Is Seidl's plan optimal for five particles with a Lorentzian repulsion?

On a continuous line, the unit cells from x = 0 to 11 have constant densities ρ = A 0.9, B 0.9, C 0.8, D 0.6, E 0.5, F 0.4, G 0.3, H 0.2, J 0.2, K 0.1, L 0.1. Pairs at distance d repel with w = 12.25/(d² + 12.25). V is the least mean repulsion of any plan, a joint distribution of the 5 positions with density ρ.

Bounds on V are rounded outwards (lower ones down, upper ones up), and percentages come from the printed numbers. Numbers after “at least” are rounded down, and those after “within” up, as is the constant κ.

With ∫xρ = 17.5 and ∫x²ρ ≈ 95.667, the mean d² of a pair is at most (1/2)(95.667 − 306.25/5) ≈ 17.21, which would need a fixed centre of mass. As w is falling and convex in d², V ≥ 4.158.

The running totals of ρ are 0.9, 1.8, 2.6, 3.2, 3.7, 4.1, 4.4, 4.6, 4.8, 4.9, 5. Seidl's plan puts particles where they reach t, t + 1, t + 2, t + 3 and t + 4, for t uniform in (0, 1), moving linearly through
t | positions | repulsion, at the unrounded positions
0 | 0, 1.11, 2.25, 3.67, 5.75 | 6.380
0.1 | 0.11, 1.22, 2.38, 3.83, 6 | 6.295
0.2 | 0.22, 1.33, 2.5, 4, 6.33 | 6.173
0.4 | 0.44, 1.56, 2.75, 4.4, 7 | 5.924
0.6 | 0.67, 1.78, 3, 4.8, 8 | 5.573
0.7 | 0.78, 1.89, 3.17, 5, 8.5 | 5.414
0.8 | 0.89, 2, 3.33, 5.25, 9 | 5.251
0.9 | 1, 2.13, 3.5, 5.5, 10 | 4.982
1 | 1.11, 2.25, 3.67, 5.75, 11 | 4.759
Integrating over t gives V ≤ 5.6955. The plan would be optimal if w were convex in d, but w is concave below d ≈ 2.02. The tangent at d = 3.5 stays under w down to 0, and using it on that stretch makes w convex and gives V ≥ 5.4679. The two differ because neighbours come within 1.12.

A plan on cell centres becomes a continuous one, with the same distances, when all particles slide together across their cells. This one gives V ≤ 5.725:
probability | cells | d | repulsion, rounded
0.3 | ABCEG | 1, 2, 4, 6, 1, 3, 5, 2, 4, 2 | 6.137
0.1 | ABCFF | 1, 2, 5, 5, 1, 4, 4, 3, 3, 0 | 6.281
0.2 | ABDDH | 1, 3, 3, 7, 2, 2, 6, 0, 4, 4 | 5.906
0.1 | ABDEJ | 1, 3, 4, 8, 2, 3, 7, 1, 5, 4 | 5.313
0.1 | ACCEJ | 2, 2, 4, 8, 0, 2, 6, 2, 6, 4 | 5.551
0.1 | ACCFK | 2, 2, 5, 9, 0, 3, 7, 3, 7, 4 | 4.954
0.1 | BBDFL | 0, 2, 4, 9, 2, 4, 9, 2, 7, 5 | 4.920

For a lower bound, take any plan and round each coordinate up or down at random, independently and without bias, to a mesh of spacing h. That adds a variance of h²/6 on average, so if w″ ≤ κ the repulsion rises by at most κh²/6 for each pair, or 5κh²/3 in all. Here w″ peaks at d² = 12.25, and κ = 0.0409 suffices. Whatever the plan, each cell's weight goes equally to its ends, giving node occupations m. So for any potential u on the nodes, the rounded plan costs at least the mesh bound, Σmu + min(repulsion − Σu), minimized over all their configurations. For h = 1, with an optimal u rounded:
x = 0, 1, 2, 3, 4, 5, 6, 7, 8, 9, 10, 11: m = 0.45, 0.9, 0.85, 0.7, 0.55, 0.45, 0.35, 0.25, 0.2, 0.15, 0.1, 0.05; u = 1.514, 1.996, 2.281, 2.333, 2.186, 1.897, 1.577, 1.107, 0.724, 0.423, 0.196, 0
Rounded down, Σmu is 9.1621 and the minimum is −3.5155, with particles at 1, 2, 3, 6 and 10.

Finer meshes, with upper bounds from sliding plans across cells of side h (the best of which stands for V in gap/V), give
h | nodes | mesh bound | 5κh²/3, rounded up | V ≥ | V ≤ | gap/V | time
1 | 12 | 5.646 | 0.069 | 5.577 | 5.725 | 2.6% | 0.03 s
1/2 | 23 | 5.671 | 0.018 | 5.653 | 5.694 | 0.72% | 0.2 s
1/4 | 45 | 5.6793 | 0.0043 | 5.6750 | 5.6849 | 0.17% | 3 s

In the finest mesh plan, particles can coincide, and the centre of mass has variance 0.23, against 0.38 in Seidl's. A particle's mean distance to its nearest neighbour, by its cell, is (uncertified)
cell | A | B | C | D | E | F | G | H | J | K | L
Seidl's plan | 1.11 | 1.11 | 1.17 | 1.37 | 1.68 | 2.00 | 2.39 | 2.90 | 3.49 | 4.12 | 4.87
mesh plan | 1.21 | 0.65 | 0.60 | 0.85 | 1.76 | 1.84 | 2.41 | 3.30 | 3.53 | 4.19 | 4.94

The best of these bounds are 5.6750 ≤ V ≤ 5.6849, so Seidl's plan is too high by at least 0.18%. Changing the range in w = s/(d² + s), and taking the better of the mesh h = 1/4 and the bounds from Seidl's plan:
s | V ≥ | V ≤ | Seidl's plan | which is
1 | 1.6195 | 1.6196 | 1.6196 | optimal, as the tangent at d = 1 leaves w unchanged at all its distances
4 | 3.6412 | 3.6551 | 3.6551 | within 0.39%, but not proved optimal
30.25 | 7.22158 | 7.22740 | 7.25923 | too high by at least 0.44%
110.25 | 8.8314 | 8.8342 | 8.8682 | too high by at least 0.38%